Boundary terms in a cluster bound for the Hubbard model on the distorted diamond chain at n = 1

Spin-½ electrons move on an infinite one-dimensional lattice with sites A, B and C in each cell. Each cell's bonds, with the far end's cell offset in brackets, are of two types:
  α (strong sides): A–B, C–A(1), with t = 1
  β (weak sides): A–C, B–A(1), with t = 0.8
Coordination numbers are 4 for A, and 2 for B and C.

  H = −Σ_bonds t T_ij + Σ_sites (U/2) q_i²,

with T_ij = Σ_σ (c†_iσ c_jσ + h.c.) and q_i = n_i − 1. Here U = 2. There is n = 1 electron per site, and e is the ground-state energy per site.

Take the cluster A0 B0 A1 B1, with sites numbered 1 to 4 in that order. Sites are named by position, so B1 is site B of cell 1. Which equalities between the means of equivalent operators raise its lower bound on e most, starting from equal weights?

Bounds are rounded outwards (lower ones down, upper ones up). Gaps and percentages come from the printed numbers.

Averaging a ground state over the lattice's symmetries keeps its energy and gives equivalent terms equal means. The equivalent sites are B ~ C. So if a cluster operator h has the same total coefficient, for each type of term, as one cell of H, then 3e = ⟨h⟩, which is at least the lowest level λ of h over all sectors of particle number and Sᶻ. Particle–hole symmetry makes a chemical potential unnecessary. A cluster's means refer to the lowest state of h, or to a mixture if there are several. The cluster has the bonds α 12 34, β 23. Equal weights give
  h = −(T_12 + T_34) − 1.6 T_23 + 0.5(q_1² + q_3²) + (q_2² + q_4²),
and e ≥ −1.2853. The largest sector has 36 states. Some of the means that should agree are (uncertified)
  q_1² 0.313, q_3² 0.413;
  q_2² 0.402, q_4² 0.283;
  T_12 1.444, T_34 1.412.

Upper bounds come from trial states. Uncorrelated sites, filled at random so as to minimize just the on-site terms, have energy 0. A Hartree–Fock state (local spins up to 0.34, a net spin of 0.17 per site) gives e ≤ −0.7223. Matrix-product states of bond dimension 16, 40 and 100 give e ≤ −0.7506, −0.7526 and −0.7528, the last with Sᶻ = 1/2 per cell. A gap is the distance from a lower bound to −0.7528, relative to the energy 0.7528 gained over the uncorrelated sites.

If operators F and G are equivalent in the lattice, a multiple of F − G may be added to h, and the best one forces ⟨F⟩ = ⟨G⟩. We write X_ij = Σ_σ (c†_iσ c_jσ + h.c.)(n_i,−σ − ½) and Y_ij = Σ_σ (c†_iσ c_jσ + h.c.)(n_i,−σ − n_j,−σ)². For the five types of operator whose means disagree most, among simple ones on up to three orbitals, imposing just the most violated relation gives
  q_2² − q_4², with mean 0.119: e ≥ −1.2742;
  q_3² − q_1², with mean 0.100: e ≥ −1.2777;
  T_12 − T_34, with mean 0.032: e ≥ −1.2848;
  X_13 − X_31, with mean 0.019: e ≥ −1.2850;
  Y_12 − Y_34, with mean 0.015: e ≥ −1.2852.
Each step below makes such trials and keeps the best, reoptimizing all coefficients. An arrow is a translation, and ~ another symmetry.
step | F | G | their sites | ⟨F⟩, ⟨G⟩ before | both after | lower bound | its rise as a share of the starting gap
1 | q_2² | q_4² | B0 → B1 | 0.402, 0.283 | 0.365 | −1.2742 | 2.1%
2 | q_3² | q_1² | A1 → A0 | 0.429, 0.320 | 0.398 | −1.2652 | 1.7%
3 | X_31 | X_13 | A1 A0 ~ A0 A1 | 0.020, −0.020 | 0.000 | −1.2639 | 0.2%

Step 3 brings in operators that h did not contain. Rounded to three decimals, the final certificate adds to h
  0.619(q_2² − q_4²) + 0.542(q_3² − q_1²) + 0.2(X_31 − X_13).
With 0, 1, 2, … electrons the lowest levels are about 3.00, −0.28, −2.65, −3.32, −3.791, −3.32, −2.65, −0.28, 3.00. The proved minimum gives e ≥ −3.7915/3 ≥ −1.2639.

Optimizing the weights of H's terms imposes 3 relations and gives −1.2652. Whole families, with S_i the spin at i and P_ij = c†_i↑ c†_i↓ c_j↓ c_j↑ + h.c., add to that:
family | more relations | lower bound | share of that gap closed
+ X_ij | 1 | −1.2639 | 0.3%
+ the families on up to two orbitals together | 6 | −1.2639 | 0.3%
The single family's largest mismatch at the optimized weights is X_31 0.020 against X_13 −0.020.
The families q_i q_j, S_i·S_j, P_ij, Y_ij and q_i² q_j², with five relations in all, gain next to nothing alone and have no row. The last row took <0.1 s from a warm start, and the three chosen relations reach 100% of its gain over their starting point.

The gap 0.5111 of the best bound splits among the terms of H by the difference of their uncertified means:
term | coefficient per site | mean in the bound | in the best trial state | part of the gap
q_i² on A | 1/3 | 0.398 | 0.370 | −0.009
q_i² on B and C | 2/3 | 0.382 | 0.235 | −0.098
T_ij on α bonds | −2/3 | 1.503 | 1.059 | 0.296
T_ij on β bonds | −8/15 | 1.217 | 0.613 | 0.322

Result: −1.2639 ≤ e ≤ −0.7528, a gap of 68%. The lower bound comes from step 3, as worked above. The best mean-field energy found, −0.7223, is too high by 0.0305 to 0.5416.